Ising model on the stacked kagome lattice, with J₁, J₁′ and J₃

The infinite stacked kagome lattice consists of the integer points (x, y, z) with x and y not both even, with metric R² = x² + xy + y² + z². Each site has a spin σ = ±1, and H = Σ J σᵢσⱼ, counting each pair once, with couplings labelled by symmetry class.

class | R² | example | pairs per site
1 | 1 | (1,0,0) to (0,1,0), Δz = 0 | 2
1′ | 1 | (1,0,0) to (1,0,1), Δz = ±1 | 1
3 | 3 | (−1,0,0) to (0,1,0) | 2

Bound the ground-state energy per site, E₀, for (J₁, J₁′, J₃) = (−3, 3, 2), (1, 1, 1) and (3, −2, 1).

With spatial averages C = ⟨σᵢσⱼ⟩, the energy per site is E = 2J₁C₁ + J₁′C₁′ + 2J₃C₃. An inequality that holds in every state of a small cluster can be averaged over all the cluster's symmetry images. That makes it a linear constraint on these moments in any configuration, periodic or not. Below, a, b, c, … are the values on a cluster's sites, in order, and brackets give the classes of their pairs. Each step adds a constraint that the last optimum violates, and minimizes E again. The steps were picked from a wider search, with the final certificate known.

For (−3, 3, 2), E = −6C₁ + 3C₁′ + 4C₃. Term by term, E ≥ −13 at the moments (C₁, C₁′, C₃) = (1, −1, −1).
On the triangle a (1,0,0), b (−1,1,0), c (0,1,0) [ac, bc in class 1; ab in 3], ⟨(a+b−c)²⟩ = 3 − 4C₁ + 2C₃ ≥ 1, as the sum is odd, so L₁ = 1 − 2C₁ + C₃ ≥ 0. It was −2 at the last optimum; now linear programming gives E ≥ −7 at (0, −1, −1).
On the equilateral triangle a (1,−1,0), b (−1,0,0), c (0,1,0) [all pairs in class 3], (a+b+c)² ≥ 1 gives L₂ = 1 + 3C₃ ≥ 0. It was −2; now E ≥ −19/3 at (1/3, −1, −1/3).
The certificate is E + 19/3 = 3L₁ + (1/3)L₂ + 3(1 + C₁′), in which no term is negative. From above, a search of periodic cells suggests σ = −1 only where y + 2z ≡ 0, 3 mod 4 (6-site cell). Per cell 4 of 12, 6 of 6 and 8 of 12 pairs are antiparallel, which matches the optimum, so E₀ = −19/3.
Relative to the ordering energy (a uniformly random configuration’s energy minus this one’s), 19/3, the gap went 105%, 11%, 0, and dropping one constraint reopens it to 63% (L₁) or 11% (L₂). For general couplings the multipliers are −J₁ on L₁, (J₁ + 2J₃)/3 on L₂ and J₁′ on (1 + C₁′). Varying J₃ alone, the proof holds for J₃ ≥ 3/2. Below 3/2 the structure is beaten by σ = −1 only where z ≡ 0 mod 2 (6-site cell), with moments (1, −1, 1).

For (1, 1, 1), E = 2C₁ + C₁′ + 2C₃. With L₁ and L₂, E ≥ −11/3 at (−1, −1, −1/3).
On (1,0,0), (0,1,0), (1,1,0) [all pairs in class 1], (a+b+c)² ≥ 1 gives L₃ = 1 + 3C₁ ≥ 0. It was −2; now E ≥ −7/3 at (−1/3, −1, −1/3).
The certificate is E + 7/3 = (2/3)L₂ + (2/3)L₃ + (1 + C₁′). Take σ = −1 only where x + z ≡ 0 mod 2 (6-site cell). Per cell 8 of 12, 6 of 6 and 8 of 12 pairs are antiparallel, which matches the optimum, so E₀ = −7/3.
Relative to the ordering energy, 7/3, the gap went 57%, 0, and dropping one constraint reopens it to 57% (L₂) or 57% (L₃). For general couplings the multipliers are 2J₃/3 on L₂, 2J₁/3 on L₃ and J₁′ on (1 + C₁′). Varying J₁′ alone, the proof holds for J₁′ ≥ 0. Below 0 the structure is beaten by σ = −1 only where x + y ≡ 0 mod 2 (3-site cell), with moments (−1/3, 1, −1/3).

For (3, −2, 1), E = 6C₁ − 2C₁′ + 2C₃. With L₁ to L₃, E ≥ −14/3 at (−1/3, 1, −1/3).
The certificate is E + 14/3 = (2/3)L₂ + 2L₃ + 2(1 − C₁′). Take σ = −1 only where x + y ≡ 0 mod 2 (3-site cell). Per cell 4 of 6, 0 of 3 and 4 of 6 pairs are antiparallel, which matches the optimum, so E₀ = −14/3.
Relative to the ordering energy, 14/3, dropping one constraint reopens the gap to 29% (L₂) or 86% (L₃). For general couplings the multipliers are 2J₃/3 on L₂, 2J₁/3 on L₃ and −J₁′ on (1 − C₁′). Varying J₃ alone, the proof holds for J₃ ≥ 0. Below 0 the structure is beaten by σ = +1 only where x − y ≡ 0 mod 3 (9-site cell), with moments (−1/3, 1, 1).

The searches whose results were kept took 0.7 s.